Casimir inequalities for a spin-(1, 1, 5/2) Heisenberg strip with three sites and two triangles per cell

Each cell n ∈ ℤ has spins aₙ, bₙ and cₙ of lengths 1, 1 and 5/2 (ħ = 1), and

H = Σₙ [−aₙ·bₙ − aₙ·cₙ + 2 (aₙ·aₙ₊₁ + bₙ·cₙ + cₙ·aₙ₊₁)].

Bound the ground-state energy per cell, e, in exact rationals by adding angular momenta.

Bounds and percentage ranges are rounded outwards (lower ends down, upper ends up). The gap and percentages come from the printed bounds.

Averaged over n, let x = ⟨aₙ·bₙ⟩, y = ⟨aₙ·cₙ⟩, z = ⟨aₙ·aₙ₊₁⟩, u = ⟨bₙ·cₙ⟩ and v = ⟨cₙ·aₙ₊₁⟩, so that e = −x − y + 2z + 2u + 2v. A block here is two groups of spins, with one coupling inside each and one between them. The pairs in a group of total length A add up to [A(A + 1) − Σs(s + 1)]/2, and groups of lengths A ≥ B have a scalar product in [−B(A + 1), AB]. A block's lowest level is a linear inequality on the means, and a linear program combines these.

Single bonds give x ≤ 1, y ≤ 5/2, z ≥ −2, u ≥ −7/2 and v ≥ −7/2, so e ≥ −1 − 5/2 − 4 − 7 − 7 = −43/2 = −21.5.

Blocks of three spins:
- With b₁ + c₁ of length 3/2, 5/2 or 7/2, −5 a₁·(b₁ + c₁) + 2 b₁·c₁ is at least −15/2 − 7 = −29/2, −25/2 − 2 = −29/2 or −35/2 + 5 = −25/2, so −5x − 5y + 2u ≥ −29/2 (the last optimum had −49/2).
- a₂·(a₁ + c₁) ≥ −1×(7/2 + 1), so z + v ≥ −9/2 (was −11/2).
Then e = (1/5)(−5x − 5y + 2u) + 2(z + v) + (8/5)u ≥ −29/10 − 9 − 28/5 = −35/2 = −17.5. An optimal point is x = −1, y = 5/2, z = −3/2, u = −7/2, v = −3. Such blocks of four, five or six gain nothing in x, y, z, u and v alone.

All two-group blocks of up to six among seven consecutive spins (ordered a₁, b₁, c₁, a₂, …), with 18 unknowns, stay at −35/2.

From above, take products of blocks in which two groups at full length are coupled to their least total spin. The projection theorem gives the moments, and a bond between blocks has their product. Periods of 1, 2 and 3 cells were searched.
- Single spins, repeated every two cells: point a₁, c₁, b₂ up and b₁, a₂, c₂ down. Then x = −1, y = 5/2, z = −1, u = −5/2 and v = −5/2, so e ≤ −27/2 = −13.5.
- Pairs, repeated every two cells: couple c₁ with b₁ to total spin 3/2, pointing up, so that ⟨b₁·c₁⟩ = −7/2, ⟨cᶻ₁⟩ = 21/10 and ⟨bᶻ₁⟩ = −3/5; likewise c₂ with b₂, pointing down; point a₁ up and a₂ down. Then x = −3/5, y = 21/10, z = −1, u = −7/2 and v = −21/10, so e ≤ −147/10 = −14.7.
- Up to five spins: nothing lower was found.

Numerically, weighted clusters of 7 spins certify e ≥ −16.829 (0.2 s for the best cluster tried), and a matrix-product state of bond dimension 32 certifies e ≤ −16.474 (2 s). The gap between the rational bounds −35/2 and −147/10 is 2.80, about 17% of |e| ≈ 16.474. By the numerical bounds, the rational lower bound's own error is 23 to 37% of that gap.

The matrix-product state has x = −0.6504, y = 1.9956, z = −1.0040, u = −3.4686 and v = −3.0921 (uncertified). Its excess over −35/2, which includes its own error, is the sum of each inequality's slack times its multiplier:

inequality | slack | multiplier | product
−5x − 5y + 2u ≥ −29/2 | 0.8368 | 1/5 | 0.1674
z + v ≥ −9/2 | 0.4039 | 2 | 0.8078
u ≥ −7/2 | 0.0314 | 8/5 | 0.0502

These products, from the rounded means, add up to 1.0254.

With coupling J on the z, u and v bonds, e = −x − y + Jz + Ju + Jv. Other blocks then matter too:
- With b₁ + c₁ of length 3/2, 5/2 or 7/2, −7 a₁·(b₁ + c₁) + 2 b₁·c₁ is at least −21/2 − 7 = −35/2, −35/2 − 2 = −39/2 or −49/2 + 5 = −39/2, so −7x − 7y + 2u ≥ −39/2.

J | optimal x, y, z, u, v | e ≥
0 to 2/7 | 1, 5/2, −1, 5/2, −7/2 | −7/2 − 2J
2/7 to 2/5 | 0, 5/2, −1, −1, −7/2 | −5/2 − (11/2)J
2/5 to 4 | −1, 5/2, −1, −7/2, −7/2 | −3/2 − 8J